Density-matrix bounds for thiirene (C₂H₂S) as the orbital space grows

The model geometry is planar C2v, with these bond lengths in Å: C1–C2 1.28; each C–S 1.84; C1–H1, C2–H2 1.08. Angle: H1–C1–C2 152°. H(M) is the Coulomb Hamiltonian of 10 electrons in the 5 highest filled orbitals of restricted Hartree–Fock/cc-pVDZ and the first M − 5 of their MP2 natural virtual orbitals, with 10 inner orbitals (6 a₁, 1 b₁, 3 b₂) kept full. This finite model is defined by its integrals in double precision, and its lower bounds say nothing about the continuum.

Orbitals (C2v labels; main atomic weights; outer means beyond the valence shells):
1 (a₁): σ(C–C, C–H); C 2p 57%, H 1s 29%
2 (b₁): π(C–C, C–S); C 2p 70%, S 3p 29%
3 (a₁): σ(C–S); C 2p 48%, S 3p 39%
4 (b₂): σ(C–S); S 3p 60%, C 2p 30%
5 (b₁): π*(C–S); S 3p 70%, C 2p 29%
6 (b₂): mixed; C 2p 56%, S 3p 35%
7 (a₂): π*(C1–C2); C 2p 99%
8 (a₁): σ*(C–S); S 3p 46%, C 2p 23%, non-valence 18%
9 (b₁), 10 (a₁): outer S d
11 (b₂): σ*(C1–C2); C 2p 46%, C 2s 34%, non-valence 18%

E(M) is its lowest singlet eigenvalue, in millihartree (mEh) from the Hartree–Fock determinant Φ, at −474.3235 hartree. How tight are the lower bounds at M = 7, 8, 9, 10 and 11, and does a bound for one space hold in the next?

Energy bounds are rounded outwards (lower ones down, upper ones up), and the tabulated MP2, CCSD and CCSD(T) energies towards E. The gaps and percentages that follow come from the printed numbers.

⟨H⟩ is linear in the one- and two-electron density matrices (the moments), so its minimum under conditions that every state obeys is a lower bound, here certified in interval arithmetic. The minimizing moments are called the optimum. With annihilators a, occupations n = a†a and their total N, ⟨B†B⟩ ≥ 0 for any linear combination B of monomials aa (D), a†a† (Q) or a†a (G). For aaa (T1) or a†aa (T2), the three-electron terms cancel in ⟨B†B + BB†⟩ ≥ 0. The moments are spin-invariant, and obey the sum rules ⟨X(N − 10)⟩ = ⟨XS_z⟩ = 0 for X = 1 or a†a.

The MP2 occupations of orbitals 6 to 11 are 0.040, 0.039, 0.025, 0.013, 0.012, 0.011. Full CI gives the trial states Ψ, which are numerically exact.
M | determinants | totally symmetric singlet functions | distinct moments | E ≤
7 | C(7,5)² = 441 | 58 | 197 | −51.2614
8 | C(8,5)² = 3,136 | 318 | 319 | −73.968
9 | C(9,5)² = 15,876 | 1,374 | 492 | −88.527
10 | C(10,5)² = 63,504 | 4,960 | 737 | −100.195
11 | C(11,5)² = 213,444 | 15,436 | 1,039 | −116.029

Lower bounds, each with its gap over the correlation energy −E(M) and its seconds:
M | DQ | DQG | DQG+T1 | DQG+T1+T2
7 | −134.8 (163%, 0.09) | −52.950 (3.3%, 0.2) | −52.427 (2.3%, 0.3) | −51.3534 (0.18%, 1.4)
8 | −365 (393%, 0.08) | −81.21 (9.8%, 0.2) | −77.39 (4.6%, 0.5) | −74.527 (0.76%, 3.5)
9 | −577 (552%, 0.2) | −101.38 (15%, 0.4) | −94.01 (6.2%, 1.1) | −89.161 (0.72%, 8.4)
10 | −771 (669%, 0.3) | −121.4 (21%, 0.5) | −109.64 (9.4%, 1.5) | −100.951 (0.75%, 14)
11 | −1015 (775%, 0.8) | −140.8 (21%, 1.5) | −127.63 (10%, 5.1) | −116.856 (0.71%, 43)

At M = 7 (moments are uncertified), the DQG optimum violates T1, for example on orbitals 3, 4 [σ(C–S)] and 6 [mixed]. Take B₁ = a₄↓a₄↑a₃↑ and B₂ = a₆↓a₆↑a₃↑ (braces are anticommutators).
rounded mean of | Ψ | DQG
{B₁†, B₁} = n₃↑n₄↑n₄↓ + (1−n₃↑)(1−n₄↑)(1−n₄↓) = 1 − n₃↑ − n₄↑ − n₄↓ + n₃↑n₄↑ + n₃↑n₄↓ + n₄↑n₄↓ | 0.9803 | 0.9795
{B₂†, B₂} = n₃↑n₆↑n₆↓ + (1−n₃↑)(1−n₆↑)(1−n₆↓) | 0.0112 | 0.0109
{B₁†, B₂} = [n₃↑ + (1−n₃↑)]a†₄↑a†₄↓a₆↓a₆↑ = a†₄↑a†₄↓a₆↓a₆↑ | −0.1027 | −0.1050
In the last column the cross term's size exceeds the Cauchy–Schwarz limit √(0.9795×0.0109) = 0.1033. For B = B₁ + 9B₂, ⟨B†B + BB†⟩ = 0.9795 + 81×0.0109 − 18×0.1050 = −0.0276, against 0.0389 in Ψ. Alone, this 2×2 block gives E ≥ −52.940, closing 0.6% of the gap.

At M = 7, the DQG optimum violates T2, for example on orbitals 4 [σ(C–S)], 6 [mixed] and 7 [π*(C1–C2)]. Take B₁ = a†₇↓a₆↑a₄↑ and B₂ = a†₄↓a₇↑a₄↑.
rounded mean of | Ψ | DQG
{B₁†, B₁} = n₄↑n₆↑(1−n₇↓) + (1−n₄↑)(1−n₆↑)n₇↓ = n₇↓ + n₄↑n₆↑ − n₄↑n₇↓ − n₆↑n₇↓ | 0.0057 | 0.0053
{B₂†, B₂} = n₄↑(1−n₄↓)n₇↑ + (1−n₄↑)n₄↓(1−n₇↑) | 0.0001 | −0.0001
{B₁†, B₂} = [n₄↑ + (1−n₄↑)]a†₄↓a†₆↑a₇↓a₇↑ = a†₄↓a†₆↑a₇↓a₇↑ | −0.0001 | 0.0016
The last column's −0.0001 for B₂ is already impossible, and the cross term makes it worse. For B = B₁ − 3B₂, ⟨B†B + BB†⟩ = 0.0053 − 9×0.0001 − 6×0.0016 = −0.0052, against 0.0072 in Ψ. Alone, this 2×2 block gives E ≥ −52.931, closing 1.1% of the gap.

At M = 8, the DQG optimum violates T1, for example on orbitals 4 [σ(C–S)], 6 [mixed] and 7 [π*(C1–C2)]. For B = a₇↑a₆↑a₄↑, {B†, B} = n₄↑n₆↑n₇↑ + (1−n₄↑)(1−n₆↑)(1−n₇↑) = 1 − n₄↑ − n₆↑ − n₇↑ + n₄↑n₆↑ + n₄↑n₇↑ + n₆↑n₇↑ has the mean 0.003 in Ψ, but −0.003 in that optimum. Alone, this inequality gives E ≥ −81.16, closing 0.7% of the gap.

At M = 8, the DQG optimum violates T2, for example on orbitals 2 [π(C–C, C–S)], 3 [σ(C–S)], 6 [mixed], 7 [π*(C1–C2)] and 8 [σ*(C–S)]. Take B₁ = a†₂↓a₈↑a₆↑ and B₂ = a†₇↓a₈↑a₃↑.
rounded mean of | Ψ | DQG
{B₁†, B₁} = (1−n₂↓)n₆↑n₈↑ + n₂↓(1−n₆↑)(1−n₈↑) = n₂↓ − n₂↓n₆↑ − n₂↓n₈↑ + n₆↑n₈↑ | 0.947 | 0.954
{B₂†, B₂} = n₃↑(1−n₇↓)n₈↑ + (1−n₃↑)n₇↓(1−n₈↑) | 0.006 | 0.000
{B₁†, B₂} = [n₈↑ + (1−n₈↑)]a†₆↑a†₇↓a₃↑a₂↓ = a†₆↑a†₇↓a₃↑a₂↓ | 0.044 | 0.061
In the last column B₂ has a mean square of about zero, which by Cauchy–Schwarz leaves no room for such a cross term. For B = B₁ − 10B₂, ⟨B†B + BB†⟩ = 0.954 + 100×0.000 − 20×0.061 = −0.266, against 0.667 in Ψ. Alone, this 2×2 block gives E ≥ −81.13, closing 1.1% of the gap.

The best bounds enclose the fall in E at each step. The last two columns name the first trial state that lies below the smaller space's lower bound.
step | at least | at most | undercuts DQG | undercuts DQ
7 → 8 | −51.3534 − (−73.968) = 22.6146 | −51.2614 − (−74.527) = 23.2656 | M = 8 | none here
8 → 9 | −74.527 − (−88.527) = 14 | −73.968 − (−89.161) = 15.193 | M = 9 | none here
9 → 10 | −89.161 − (−100.195) = 11.034 | −88.527 − (−100.951) = 12.424 | M = 11 | none here
10 → 11 | −100.951 − (−116.029) = 15.078 | −100.195 − (−116.856) = 16.661 | none here | none here
So a bound does not carry over: the best one for M = 7, 8, 9 or 10 is provably false in the next space.

Floating-point approximations, and the side of E(M) on which the bounds put them:
M | MP2 | CCSD | CCSD(T)
7 | −35.3 above | −51.03 above | −51.130 above
8 | −53.6 above | −73.35 above | −73.68 above
9 | −69.1 above | −87.46 above | −88.06 above
10 | −80.7 above | −98.98 above | −99.65 above
11 | −99.4 above | −114.43 above | −115.34 above
With all 41 virtual orbitals, MP2 gives −218.1.